A massless particle in a power-law potential in two dimensions: local-energy bounds for a nonlocal operator

In the continuum in two dimensions (ħ = c = 1), H = |p| + V(r), where |p| = √(−∇²) and V = r. Bound the lowest level E for m = 0, |m| = 1 and |m| = 3. Gaps are relative to the kinetic energy.

Bounds are rounded outwards (lower ones down, upper ones up). Gaps come from the printed numbers.

Dividing out r^|m| turns each sector into the radial problem in D = 2 + 2|m| dimensions. The kernel of |p| is negative off the diagonal, so Barta's inequality survives: E ≥ inf L, with L = V + (|p|ψ)/ψ, for any positive ψ. Take ψ = z^h Q(z), with z = a²/(a² + r²), h = (D + 1)/2 and a polynomial Q. Since z^h is the Poisson kernel, |p| acts on it by a derivative in a, and further derivatives give |p|z^(h+j) = z^h Tⱼ(z)/a, with T₀ = 2hz − 1 and Tⱼ₊₁ = Tⱼ + [Tⱼ/2 − (1 − z)(hTⱼ + zTⱼ′)]/(h + j). For each number of terms, a is chosen anew and linear programs choose Q, which is rounded to integers, and interval arithmetic proves each infimum. The tables show L at a few radii, the Ritz upper bound from the same functions, and the gap between the two bounds.

For m = 0, D = 2, and the recursion starts with T₀ = −1 + 3z, T₁ = −1/3 − 2z + 5z², T₂ = −1/5 − 3z/5 − 3z² + 7z³ and T₃ = −1/7 − 12z/35 − 6z²/7 − 4z³ + 9z⁴.
- a = 1.2 and Q = 1 give L = V + (−5 + 15z)/6 ≥ 1.61, tightest at r ≈ 1.2. This ψ has ⟨|p|⟩ = 5/6 and ⟨V⟩ = 0.3π ≈ 0.94248.
- a = 1 and Q = 15 − 14z + 6z² give L = V + (−173 + 1041z − 1320z² + 630z³)/(15Q) ≥ 1.672, tightest at r ≈ 0.84.
- a = 1.2 and Q = 4 + 17z − 27z² + 13z³ give L = V + (−643 − 1077z + 16260z² − 25305z³ + 12285z⁴)/(126Q) ≥ 1.71, tightest at r ≈ 0.62 and 1.5.
- a = 1.2 and Q = 1 + 520z − 1355z² + 1792z³ − 1250z⁴ + 368z⁵ give L ≥ 1.731, tightest at r ≈ 0.58 and 1.3.
- With two terms the search removed under 15% of the error, so no bound is listed.
terms | L(0.15) | L(0.5) | L(1) | L(2) | L(5) | lower | upper | gap | lower bound's time
1 | 1.778 | 1.797 | 1.642 | 1.828 | 4.303 | 1.61 | 1.7759 | 19% | 4 ms
3 | 1.776 | 1.700 | 1.675 | 1.933 | 4.379 | 1.672 | 1.7638 | 11% | 0.2 s
4 | 1.802 | 1.721 | 1.732 | 1.771 | 3.924 | 1.71 | 1.7476 | 4.3% | 0.2 s
6 | 1.805 | 1.734 | 1.734 | 1.755 | 2.632 | 1.731 | 1.7469 | 1.8% | 0.3 s
With up to eight terms Ritz reaches 1.7469, which leaves a gap of 1.8% of the kinetic energy, itself about 0.873.

For |m| = 1, D = 4, and the recursion starts with T₀ = −1 + 5z, T₁ = −1/5 − 2z + 7z², T₂ = −3/35 − 3z/7 − 3z² + 9z³ and T₃ = −1/21 − 4z/21 − 2z²/3 − 4z³ + 11z⁴.
- a = 1.5 and Q = 1 give L = V + (−2 + 10z)/3 ≥ 2.49, tightest at r ≈ 1.7. This ψ has ⟨|p|⟩ = 4/3 and ⟨V⟩ = 27π/64 ≈ 1.3254.
- a = 1.5 and Q = 5 − z give L = V + (−48 + 270z − 70z²)/(15Q) ≥ 2.52, tightest at r ≈ 0 and 1.6.
- a = 1.2 and Q = 25 − 35z + 16z² give L = V + (−678 + 6585z − 10255z² + 5040z³)/(42Q) ≥ 2.584, tightest at r ≈ 1.6.
- a = 1.5 and Q = 2 + 10z − 18z² + 9z³ give L = V + (−202 − 280z + 8260z² − 13860z³ + 6930z⁴)/(105Q) ≥ 2.604, tightest at r ≈ 0.82 and 1.8.
- a = 1.5 and Q = 1 + 1434z − 3606z² + 4276z³ − 2659z⁴ + 723z⁵ give L ≥ 2.618, tightest at r ≈ 0.88 and 1.7.
terms | L(0.25) | L(0.8) | L(1.5) | L(3) | L(8) | lower | upper | gap | lower bound's time
1 | 2.83 | 2.73 | 2.50 | 3.00 | 7.45 | 2.49 | 2.659 | 13% | 4 ms
2 | 2.71 | 2.69 | 2.53 | 3.04 | 7.48 | 2.52 | 2.659 | 11% | 0.1 s
3 | 2.767 | 2.601 | 2.588 | 3.056 | 7.471 | 2.584 | 2.6515 | 5.1% | 0.2 s
4 | 2.774 | 2.606 | 2.613 | 2.922 | 7.168 | 2.604 | 2.6363 | 2.4% | 0.2 s
6 | 2.722 | 2.621 | 2.620 | 2.829 | 5.644 | 2.618 | 2.6358 | 1.3% | 0.3 s
With up to eight terms Ritz reaches 2.6357, which leaves a gap of 1.3% of the kinetic energy, itself about 1.32.

For |m| = 3, D = 8, and the recursion starts with T₀ = −1 + 9z, T₁ = −1/9 − 2z + 11z², T₂ = −1/33 − 3z/11 − 3z² + 13z³ and T₃ = −5/429 − 12z/143 − 6z²/13 − 4z³ + 15z⁴.
- a = 2 and Q = 1 give L = V + (−1 + 9z)/2 ≥ 3.73, tightest at r ≈ 2.2. This ψ has ⟨|p|⟩ = 2 and ⟨V⟩ = 1225π/2048 ≈ 1.8791.
- a = 2 and Q = 3 − z give L = V + (−26 + 261z − 99z²)/(18Q) ≥ 3.766, tightest at r ≈ 2.2.
- a = 1.5 and Q = 18 − 41z + 27z² give L = V + (−2824 + 46854z − 105336z² + 69498z³)/(297Q) ≥ 3.788, tightest at r ≈ 1.2 and 2.3.
- a = 2 and Q = 1 + 7075z − 12954z² + 6823z³ give L = V + (−610151 − 14389497z + 146123307z² − 251858178z³ + 131718015z⁴)/(2574Q) ≥ 3.835, tightest at r ≈ 1.3 and 2.4.
- a = 2.5 and Q = 2 − 40z + 322z² − 440z³ + 171z⁴ + 24z⁵ give L ≥ 3.8498, tightest at r ≈ 1.5 and 2.6.
terms | L(0.4) | L(1.2) | L(2.5) | L(5) | L(12) | lower | upper | gap | lower bound's time
1 | 4.23 | 4.01 | 3.76 | 5.12 | 11.62 | 3.73 | 3.880 | 7.8% | 5 ms
2 | 4.036 | 3.957 | 3.794 | 5.158 | 11.645 | 3.766 | 3.8768 | 5.7% | 0.1 s
3 | 6.253 | 3.790 | 3.799 | 5.083 | 11.588 | 3.788 | 3.8669 | 4.1% | 0.2 s
4 | 4.466 | 3.837 | 3.838 | 4.778 | 10.094 | 3.835 | 3.8591 | 1.2% | 0.3 s
6 | 4.044 | 3.8669 | 3.8509 | 4.043 | 10.505 | 3.8498 | 3.85865 | 0.46% | 0.4 s
With up to eight terms Ritz reaches 3.85864, which leaves a gap of 0.46% of the kinetic energy, itself about 1.93.

The step from m = 0 to |m| = 1 is between 0.871 and 0.905.